The mixture A₃B₂C in a two-dimensional trap, with Coulomb forces

Three bosons A of mass 6, two bosons B of mass 2 and one particle C of mass 3 move in ℝ², each with p²/2m + ½mx² (ħ = ω = 1). A pair at distance r has V = 0.5/r for AA, V = 0.5/r for AB, V = 0.5/r for AC, V = 0.5/r for BB and V = 0.5/r for BC. E is the ground-state energy.

Bounds, including those on the pairs' levels, are rounded outwards (lower ones down, upper ones up); a tiny safety margin can shift even round values. The gap and its percentage come from the printed numbers.

The total mass is 18 + 4 + 3 = 25. Post's identity makes H − 1 a sum of pair terms ½wp² + ½kr² + V, with k = mm′/25 and w = (m + m′)²/(25mm′). Bazley's projection certifies their levels.
pair | number | k | w | √(wk) | first order | level ≥
AA | 3 | 36/25 | 4/25 | 0.4800 | 0.4800 + 1.5350 | 1.4688
AB | 6 | 12/25 | 16/75 | 0.3200 | 0.3200 + 1.0854 | 1.0082
AC | 3 | 18/25 | 9/50 | 0.3600 | 0.3600 + 1.2533 | 1.1491
BB | 1 | 4/25 | 4/25 | 0.1600 | 0.1600 + 0.8862 | 0.6488
BC | 2 | 6/25 | 1/6 | 0.2000 | 0.2000 + 0.9708 | 0.7565
So E ≥ 1 + 3 × 1.4688 + 6 × 1.0082 + 3 × 1.1491 + 0.6488 + 2 × 0.7565 = 17.0647.

The internal kinetic energy of A₃ and B₂ can be reshared, since any normalized mix of pᵢ − P/N, pⱼ − P′/N′ and two species' relative momentum is conjugate to r, with P and P′ their total momenta. A share s from N bosons of total mass M gives like pairs w = 4s/M, and n unlike pairs √w = Σ√(s(N − 1)²/Mn) + √((M + M′)²/25MM′n). A gives 0.72 (was 18/25) to AA, 0.16 (was 4/25) to AB and 0.12 (was 3/25) to AC; B gives 0.71 (was 18/25) to AB, 0.17 (was 4/25) to BB and 0.12 (was 3/25) to BC (1.0 s to optimize).
pair | w, rounded down | √(wk) | first order | level ≥
AA | 0.72 × 2/9 ≥ 0.16000 | 0.4800 | 0.4800 + 1.5350 | 1.4688
AB | [√(0.16 × 1/27) + √(0.71 × 1/24) + √(121/2700)]² ≥ 0.21221 | 0.3192 | 0.3192 + 1.0868 | 1.0075
AC | [√(0.12 × 2/27) + √(49/450)]² ≥ 0.17999 | 0.3600 | 0.3600 + 1.2533 | 1.1491
BB | 0.17 × 1 ≥ 0.17000 | 0.1649 | 0.1649 + 0.8729 | 0.6528
BC | [√(0.12 × 1/8) + √(49/600)]² ≥ 0.16666 | 0.2000 | 0.2000 + 0.9708 | 0.7565
Now E ≥ 1 + 3 × 1.4688 + 6 × 1.0075 + 3 × 1.1491 + 0.6528 + 2 × 0.7565 = 17.0645.

From above take exp(−½Σar²), with a = 0.58 for AA, 0.21 for AB, 0.3 for AC, 0.0055 for BB and 0.042 for BC. A pair has ⟨r²⟩ = R and ⟨1/r⟩ = √(π/R), where R is its resistance in a network of conductances a. Modes within A have stiffness 3 × 0.58 + 2 × 0.21 + 1 × 0.3 = 2.46 and within B have stiffness 3 × 0.21 + 2 × 0.0055 + 1 × 0.042 = 0.683. Energies are rounded up.
pair | R | (1/2)a(1/m + 1/m′) | (1/2)kR | ⟨V⟩ | all such pairs
AA | 2/2.46 ≈ 0.8130 | 0.0967 | 0.5854 | 0.9829 | 4.9950
AB | (2/3)/2.46 + (1/2)/0.683 + 1/1.337 ≈ 1.751 | 0.0700 | 0.4203 | 0.6698 | 6.9606
AC | (2/3)/2.46 + 1/0.9788 ≈ 1.2927 | 0.0750 | 0.4654 | 0.7795 | 3.9597
BB | 2/0.683 ≈ 2.9283 | 0.0028 | 0.2343 | 0.5179 | 0.7550
BC | (1/2)/0.683 + 1/0.6090 ≈ 2.374 | 0.0175 | 0.2849 | 0.5752 | 1.7552
With the centre of mass, E ≤ 19.4255.

So 17.0647 ≤ E ≤ 19.4255. The gap 2.3608 is 21% of the trial state's Σ|⟨V⟩| = 11.0, and resharing left a wider one, 2.3610, with its rounded shares and levels. Gaussians of the unrounded widths overshoot the reshared levels by totals of 0.5937 for AA, 0.8592 for AB, 0.4962 for AC, 0.1284 for BB and 0.2774 for BC, leaving 0.0061 for the trial state's extra kinetic energy and rounding.

Scaling every V gives:
V for AB | A's share to AB | Post | reshared | upper
0.1/r | 0.16 | 9.066 | 9.066 | 9.274
2/r | 0.16 | 35.196 | 35.196 | 45.249